The sixth light-hole miniband of a GaAs/AlGaAs superlattice with ten layers in 40.2 nm

At zero in-plane momentum, a light hole's envelope u(z) has H = −(d/dz) p (d/dz) + V, with p = (38.1/m) meV nm² for a relative mass m. These model layers repeat without end:

layer | material | d (nm) | V (meV) | m
1 | Al0.2Ga0.8As | 1.5 | 100 | 0.11
2 | GaAs | 5 | 0 | 0.09
3 | Al0.4Ga0.6As | 4 | 200 | 0.13
4 | Al0.1Ga0.9As | 5 | 50 | 0.1
5 | Al0.4Ga0.6As | 1.2 | 200 | 0.13
6 | Al0.1Ga0.9As | 6 | 50 | 0.1
7 | Al0.2Ga0.8As | 2 | 100 | 0.11
8 | GaAs | 5 | 0 | 0.09
9 | Al0.4Ga0.6As | 3.5 | 200 | 0.13
10 | GaAs | 7 | 0 | 0.09

Enclose miniband 6 for all Bloch vectors, in meV.

All bounds are rounded outwards (lower ones down, upper ones up). Widths, gaps and percentages come from the printed bounds.

A free (Neumann) cut lets u jump, so it can only lower the levels. A hard (Dirichlet) one forces u = 0, and can only raise them. Neither leaves any dependence on the Bloch vector. Cutting all ten interfaces leaves boxes with levels V + p(jπ/d)², from j = 0 if free and j = 1 if hard. Here p ≈ 346.36, 423.33, 293.1, 381.0, 293.1, 381.0, 346.36, 423.33, 293.1, 423.33 and pπ²/d² ≈ 1519, 167.1, 180.8, 150.4, 2009, 104.5, 854.6, 167.1, 236.1, 85.27. Rounded outwards, the free levels start 0, 0, 0, 50, 50, 85, 100 and the hard ones 86, 155, 168, 168, 201, 342, 381.

Cutting through the middles of layers 1, 3, 5, 7 and 9 leaves five wells.

between layers | lowest free levels ≥ | lowest hard levels ≤
1 and 3 | 33.8, 168.1 | 74.9, 299.1
3 and 5 | 83.4, 200.2 | 119.7, 326.2
5 and 7 | 65.2, 148.0 | 112.2, 300.1
7 and 9 | 35.7, 163.2 | 71.4, 288.8
9 and 1 | 22.8, 112.0, 261.8 | 47.2, 189.9, 426.8

Sorted, these put miniband 6 in [112.0, 189.9] and miniband 7 above 148.0, which doesn't separate them.

Each level is certified by a count. A layer's solution with end values u and w gives ⟨H − E⟩ = a(u² + w²) − 2buw, where q = √(|E − V|/p), a = pq cot qd and b = pq/sin qd (hyperbolic if E < V). Adding these forms gives an exact Schur complement, a cyclic matrix in which neighbouring interfaces couple by −b (the last by +b if u is antiperiodic). So the levels below E number Σ ⌊qd/π⌋, over layers with E > V, plus that matrix's negative pivots (Wittrick–Williams).

By Floquet theory the bottom of miniband 6 is the sixth antiperiodic level. At E = 137.6, with p and q unrounded in the later columns:

layer | E − V | q | qd | a | b
1 | 37.6 | 0.3295 | 0.494 | 211.796 | 240.584
2 | 137.6 | 0.5701 | 2.851 | −805.897 | 841.262
3 | −62.4 | 0.4614 | 1.846 | 142.150 | 43.803
4 | 87.6 | 0.4795 | 2.398 | −198.444 | 269.732
5 | −62.4 | 0.4614 | 0.554 | 268.695 | 232.183
6 | 87.6 | 0.4795 | 2.877 | −674.286 | 698.596
7 | 37.6 | 0.3295 | 0.659 | 147.358 | 186.381
8 | 137.6 | 0.5701 | 2.851 | −805.897 | 841.262
9 | −62.4 | 0.4614 | 1.615 | 146.373 | 56.009
10 | 137.6 | 0.5701 | 3.991 | 212.337 | −321.462

From the interface before layer 1, the diagonal is 424.133, −594.101, −663.747, −56.294, 70.251, −405.591, −526.928, −658.539, −659.524, 358.710 and the corner entry −321.462. These rounded entries have pivots 424, −731, 305, −62.6, 1233, −449, 559, −721, 323, 0.26, of the same signs as the exact ones, so the count is 1 + 4 = 5 and the bottom is above 137.6.

The top of miniband 6 is the sixth periodic level. At E = 138.7:

layer | E − V | q | qd | a | b
1 | 38.7 | 0.3343 | 0.501 | 211.227 | 240.876
2 | 138.7 | 0.5724 | 2.862 | −843.913 | 878.012
3 | −61.3 | 0.4573 | 1.829 | 141.126 | 44.168
4 | 88.7 | 0.4825 | 2.413 | −205.799 | 275.949
5 | −61.3 | 0.4573 | 0.549 | 268.272 | 232.388
6 | 88.7 | 0.4825 | 2.895 | −730.363 | 753.143
7 | 38.7 | 0.3343 | 0.669 | 146.579 | 186.788
8 | 138.7 | 0.5724 | 2.862 | −843.913 | 878.012
9 | −61.3 | 0.4573 | 1.601 | 145.411 | 56.380
10 | 138.7 | 0.5724 | 4.007 | 206.435 | −318.326

From the interface before layer 1, the diagonal is 417.662, −632.686, −702.787, −64.673, 62.473, −462.091, −583.784, −697.334, −698.502, 351.846 and the corner entry 318.326. These rounded entries have pivots 418, −772, 296, −71.3, 1131, −510, 529, −763, 311, −0.26, of the same signs as the exact ones, so the count is 1 + 5 = 6 and the top is below 138.7.

Bisecting on the same count gives the levels for each choice of cut:

cut at | bottom ≥ | top ≤ | excess over the last row's width | time
every interface | 85 | 342 | 2.4×10⁴% | –
every barrier | 112.0 | 189.9 | 7249% | 1.2 s
middle of layer 1 only | 118.2 | 166.5 | 4457% | 81 ms on average
middle of layer 2 only | 107.1 | 171.6 | 5985% | –
middle of layer 3 only | 135.89 | 140.30 | 316% | –
middle of layer 4 only | 111.1 | 166.6 | 5136% | –
middle of layer 5 only | 137.54 | 138.72 | 11% | –
middle of layer 6 only | 115.5 | 158.7 | 3975% | –
middle of layer 7 only | 137.26 | 138.89 | 54% | –
middle of layer 8 only | 110.2 | 159.7 | 4570% | –
middle of layer 9 only | 133.1 | 144.5 | 975% | –
middle of layer 10 only | 106.9 | 144.6 | 3457% | –
no cut | 137.62 | 138.68 | – | 0.2 s

The free cut in layer 1 loses about 19 at the bottom. Adding γu² just after it and subtracting γu² just before it changes nothing in the uncut crystal, but makes the bound 129.77 at γ = −71, 137.56 at γ = −140 and 110.97 at γ = −280 meV nm. These γ are chosen from the uncut crystal's edge state, as about half, once and twice its p(du/dz)/u ≈ −142 there.

With no cut, the bottom is also at most 137.63 and the top at least 138.67, so the width lies in [1.04, 1.06]. Miniband 5 ends in [106.99, 107.00], so the gap below lies in [30.62, 30.64]. Miniband 7 starts in [171.61, 171.62], so the gap above lies in [32.93, 32.95].